Matching powers in a factorization for a sextic double well

(a) A particle on the line has H = −d²/dx² + V with V = x⁶/4 − x⁴/2 − 3x³ − 5x²/4 + 3x (ħ²/2m = 1). E₀ is its lowest energy. Choose the factorization so as to cancel as much of V as possible. Does it give E₀ exactly?
(b) As in (a), with V = x⁶/4 − 3x⁴ − 3x³ + 15x²/2 + 18x.

Bounds are rounded outwards (lower ones down, upper ones up). Percentages come from the rounded numbers as printed.

(a) For real W(x), integrating ‖ψ′ + Wψ‖² by parts gives H = A†A + U, with A = d/dx + W and U = V + W′ − W². As A†A ≥ 0, E₀ ≥ inf U, and a number lies under U if the difference can be written with no negative term. Take W = ax³ + bx² + kx + s, and cancel the coefficients in U of
  x⁶: 1/4 − a² = 0, take a = 1/2
  x⁵: −2ab = −b = 0, so b = 0
  x⁴: −2ak − b² − 1/2 = −k − 1/2 = 0, so k = −1/2
  x³: −2as − 2bk − 3 = −s − 3 = 0, so s = −3

With W = x³/2 − x/2 − 3,
  W′ = 3x²/2 − 1/2 and W² = x⁶/4 − x⁴/2 − 3x³ + x²/4 + 3x + 9
  U = −19/2
is constant. A annihilates χ = exp(−∫W), and χ = e^(−x⁴/8 + x²/4 + 3x) has finite energy. So E₀ = −19/2 exactly.

For comparison: take ψ = φ = e^(−3(x − 2)²), so that ψ′/φ = 12 − 6x. Averaging over the normalized φ², x is Gaussian with mean 2 and variance 1/12, so ⟨x⟩ = 2, ⟨x²⟩ = 49/12, ⟨x³⟩ = 17/2, ⟨x⁴⟩ = 865/48 and ⟨x⁶⟩ = 49109/576. Then
  kinetic = ⟨36x² − 144x + 144⟩ = 147 − 288 + 144 = 3
  potential = ⟨x⁶/4 − x⁴/2 − 3x³ − 5x²/4 + 3x⟩ = 49109/2304 − 865/96 − 51/2 − 245/48 + 6 = −28339/2304
and E₀ ≤ 3 − 28339/2304 = −21427/2304 < −9.299. That is too high by 3.5% of the zero-point energy (5.78).

(b) Take W = ax³ + bx² + kx + s, and cancel the coefficients in U of
  x⁶: 1/4 − a² = 0, take a = 1/2
  x⁵: −2ab = −b = 0, so b = 0
  x⁴: −2ak − b² − 3 = −k − 3 = 0, so k = −3
  x³: −2as − 2bk − 3 = −s − 3 = 0, so s = −3

With W = x³/2 − 3x − 3,
  W′ = 3x²/2 − 3 and W² = x⁶/4 − 3x⁴ − 3x³ + 9x² + 18x + 9
  U = −12
is constant. A annihilates χ = exp(−∫W), and χ = e^(−x⁴/8 + 3x²/2 + 3x) has finite energy. So E₀ = −12 exactly.

For comparison: take ψ = φ = e^(−3(x + 3/2)²/2), so that ψ′/φ = −3x − 9/2. Averaging over the normalized φ², x is Gaussian with mean −3/2 and variance 1/6, so ⟨x⟩ = −3/2, ⟨x²⟩ = 29/12, ⟨x³⟩ = −33/8, ⟨x⁴⟩ = 355/48 and ⟨x⁶⟩ = 15511/576. Then
  kinetic = ⟨9x² + 27x + 81/4⟩ = 87/4 − 81/2 + 81/4 = 3/2
  potential = ⟨x⁶/4 − 3x⁴ − 3x³ + 15x²/2 + 18x⟩ = 15511/2304 − 355/16 + 99/8 + 145/8 − 27 = −27545/2304
and E₀ ≤ 3/2 − 27545/2304 = −24089/2304 < −10.455. That is too high by 16% of the zero-point energy (9.37).